Model of an ion on a combination sideband and a blue sideband: bounds on ⟨b†b⟩

A doublet (σz = ±1, σ₊ = σ₋† = |↑⟩⟨↓|) couples to untruncated oscillators a and b. In units of a's quantum,
H = a†a + b†b + 2.5σz + 0.6(abσ₊ + a†b†σ₋) + 0.6(a†σ₊ + aσ₋).
Enclose ⟨b†b⟩ in the lowest of the states that H connects to |1,0,↓⟩ (one quantum in a, none in b).

Bounds are rounded outwards (lower ones down, upper ones up), and pivots are rounded down. Widths come from the printed numbers.

abσ₊ annihilates |1,0,↓⟩, and a†σ₊ and a†b†σ₋ alternately generate |1,0,↓⟩, |2,0,↑⟩, |3,1,↓⟩, |4,1,↑⟩, |5,2,↓⟩, …. In this chain d(n) = ⟨n|H|n⟩ and β(n) = ⟨n−1|H|n⟩², counting sites from 0.
|2j+1,j,↓⟩: d(2j) = (2j+1) + j − 2.5 = 3j − 1.5, β(2j) = 0.36j(2j+1).
|2j+2,j,↑⟩: d(2j+1) = (2j+2) + j + 2.5 = 3j + 4.5, β(2j+1) = 0.36(2j+2).
Thus d = −1.5, 4.5, 1.5, 7.5, 4.5, 10.5, 7.5, 13.5, … and β = 0, 0.72, 1.08, 1.44, 3.6, 2.16, 7.56, 2.88, ….

The lowest state is a trial state for H + εb†b, whose lowest level therefore obeys E(ε) ≤ E(0) + ε⟨b†b⟩. So E(0) is needed from above, and E(±ε) from below. The state ψ = (100, −15, 5, −1) has Σψ² = 10251 and Σdψ² = −15000 + 1012.5 + 37.5 + 7.5 = −13942.5, and the links subtract 2(1500√0.72 + 75√1.08 + 5√1.44) ≥ 2713.4, so ⟨H⟩ ≤ (−13942.5 − 2713.4)/10251 ≤ −1.6248. Its own value of b†b, (25 + 1)/10251 ≈ 0.00254, is no bound.

For ε = 0.05, d(2j) = 3.05j − 1.5 and d(2j+1) = 3.05j + 4.5. For any weight q > 0, a link can lower the energy by at most qψ(n)² + (β/q)ψ(n−1)², by a completed square. So H ≥ diag R, with R(n) = d(n) − q(n) − β(n+1)/q(n+1) and q(0) = 0. The weights q(2j) = 0.9(2j+1) and q(2j+1) = 0.9(2j+2) give, for n ≥ 1,
R(2j) = 3.05j − 1.5 − 0.9(2j+1) − 0.4 = 1.25j − 2.8,
R(2j+1) = 3.05j + 4.5 − 0.9(2j+2) − 0.4(j+1) = 0.85j + 2.3.
Beyond site 3, R(n) ≥ R(4) = −0.3 ≥ x = −1.625, so there the pivots of H − x, eliminated inwards by p(n) = d(n) − x − β(n+1)/p(n+1), are at least q(n). From q(4) = 4.5, rounding down:
p(3): 9.175 − 3.6/4.5 → 8.375
p(2): 3.175 − 1.44/8.375 → 3.003
p(1): 6.125 − 1.08/3.003 → 5.7653
p(0): 0.125 − 0.72/5.7653 → 0.0001
All are positive, so E(0.05) ≥ −1.625.

For ε = −0.05, d(2j) = 2.95j − 1.5 and d(2j+1) = 2.95j + 4.5. The same q gives R(2j) = 1.15j − 2.8 and R(2j+1) = 0.75j + 2.3. Beyond site 3, R(n) ≥ R(4) = −0.5 ≥ x = −1.6253, and from q(4) = 4.5:
p(3): 9.0753 − 3.6/4.5 → 8.2753
p(2): 3.0753 − 1.44/8.2753 → 2.9012
p(1): 6.1253 − 1.08/2.9012 → 5.753
p(0): 0.1253 − 0.72/5.753 → 0.0001
So E(−0.05) ≥ −1.6253.

Hence ⟨b†b⟩ ≥ (−1.625 + 1.6248)/0.05 = −0.004 (which is trivial) and ⟨b†b⟩ ≤ (−1.6248 + 1.6253)/0.05 = 0.01. With more digits in the energies, and ⟨b†b⟩ ≈ 0.00268 as the scale:
last site kept | ε | lower | upper | width/⟨b†b⟩
1 | ±0.1 | −0.09 | 0.83 | 343
1 | ±0.01 | −0.81 | 0.81 | 604
1 | ±0.001 | −8.1 | 8.1 | 6045
3 | ±0.1 | 0.00218 | 0.00318 | 0.37
3 | ±0.01 | −0.0013 | 0.0067 | 3.0
3 | ±0.001 | −0.037 | 0.043 | 30
7 | ±0.1 | 0.00258 | 0.00279 | 0.078
7 | ±0.01 | 0.002671 | 0.002692 | 0.0078
7 | ±0.001 | 0.0026802 | 0.0026828 | 9.7e-4

The curvature −E″(0) ≈ 0.0020 adds about 0.0020|ε| to the width at small ε, while errors in the energies are divided by |ε|. From the row with last site 7 and ε = ±0.001, 0.0026802 ≤ ⟨b†b⟩ ≤ 0.0026828.